The saturation field of the spin-1 Ising–Heisenberg two-leg ladder with single-ion anisotropy

Each cell n ∈ ℤ has spins aₙ and bₙ of length 1 (ħ = 1), and

H = H₀ − h Sᶻ_total, with H₀ = Σₙ [aᶻₙaᶻₙ₊₁ + bᶻₙbᶻₙ₊₁ − 2 aₙ·bₙ − 0.25 [(aᶻₙ)² + (bᶻₙ)²]].

Bracket h_sat, the least h at which the polarized state is a ground state.

Bounds and percentage ranges are rounded outwards (lower ends down, upper ends up), sometimes with a tiny safety margin. Excesses come from the printed numbers.

The polarized state has ⟨H₀⟩ = 2 × 1 − 2 × 1 − 2 × 0.25 × 1 = −0.5 per cell. A magnon (one spin lowered by a step) of momentum k costs an eigenvalue of h + T, where the Hermitian matrix T has

T_aa = 0.25, T_bb = 0.25, T_ab = −2.

At every k, det(h + T) = (h − 1.75)(h + 2.25). The largest root in h is the same at every k (a flat band). Below it a magnon lowers the energy, so h_sat ≥ h₁ = 1.75.

For each spin let ν = s − Sᶻ and β = S⁺/√(2s). Then, summing the quadratic form over sites, H = const + β†(h + T)β + V, with

V = Σₙ [ν(aₙ)ν(aₙ₊₁) + ν(bₙ)ν(bₙ₊₁) − 2 ν(aₙ)ν(bₙ) + (h − 0.25) ν(aₙ)(ν(aₙ) − 1)/2 + (h − 0.25) ν(bₙ)(ν(bₙ) − 1)/2].

At h = 1.75, with |A|² = A†A, β†(h + T)β = Σₙ [|a⁺ₙ − b⁺ₙ|²]. Magnons attract through ν(aₙ)ν(bₙ), so h₁ might not suffice.

N magnons that change H₀ by E prove h_sat ≥ −E/N. A site named twice is lowered twice. On Bloch sums of the magnon pairs a₁a₁, a₁b₁, a₁a₂ and b₁b₁ with momentum 0, H₀ changes by [[0, −2, 0, 0], [−2, −1.5, 0, −2], [0, 0, 1.5, 0], [0, −2, 0, 0]], with lowest level at most −3.6761, so h_sat ≥ 1.8380, above h₁. Each row below limits the span from the first magnon to the last, in sites ordered a₁, b₁, a₂, …, which cramps the larger N.

N | greatest span | states | momentum | mean span | h_sat ≥ | above h₁?
2 | 48 | 98 | 0 | 0.6 | 1.83808 | yes
3 | 24 | 648 | 0 | 1.0 | 1.91666 | yes
4 | 12 | 860 | 0 | 1.0 | 1.99999 | yes
5 | 8 | 756 | 0 | 6.2 | 1.94999 | yes
6 | 6 | 432 | 0 | 4.8 | 1.94602 | yes

The four magnons favour a₁a₁b₁b₁ (100%).

From above, H is the sum of the translates of

K = aᶻ₁aᶻ₂ + bᶻ₁bᶻ₂ − a₁·b₁ − a₂·b₂ − (1/8) [(aᶻ₁)² + (aᶻ₂)² + (bᶻ₁)² + (bᶻ₂)²] − h[(1/2) (aᶻ₁ + aᶻ₂ + bᶻ₁ + bᶻ₂)],

whose polarized state lies below all its states with 1, 2, 3 and 4 magnons beyond h ≈ 1.750, 1.838, 1.917 and 2.00000 respectively (no larger number needs more than the highest of these), so h_sat ≤ 2.00001. Adding to K the best terms that cancel between translates leaves this at 2.00001.

So 1.99999 ≤ h_sat ≤ 2.00001, which exceeds h₁ by 14.2 to 14.3%. The lower bound comes from the row with N = 4 and greatest span 12, by a separate certificate that is not printed.

With coupling g on (aᶻₙ)² + (bᶻₙ)², and 2, 3 and 4 magnons kept within spans of only 32, 16 and 10 sites, which can understate or hide their binding:

g | h₁ | reached at | from 2 to 4 magnons | best upper bound on b₁…a₄
−0.125 | 1.875 | every k | 1.9999 (N = 4) | 2.0001
−0.375 | 1.625 | every k | 1.9999 (N = 4) | 2.0001
−0.5 | 1.5 | every k | 1.9999 (N = 4) | 2.0001
−0.75 | 1.25 | every k | 1.9999 (N = 4) | 2.0001
−1 | 1 | every k | 1.9999 (N = 4) | 2.0001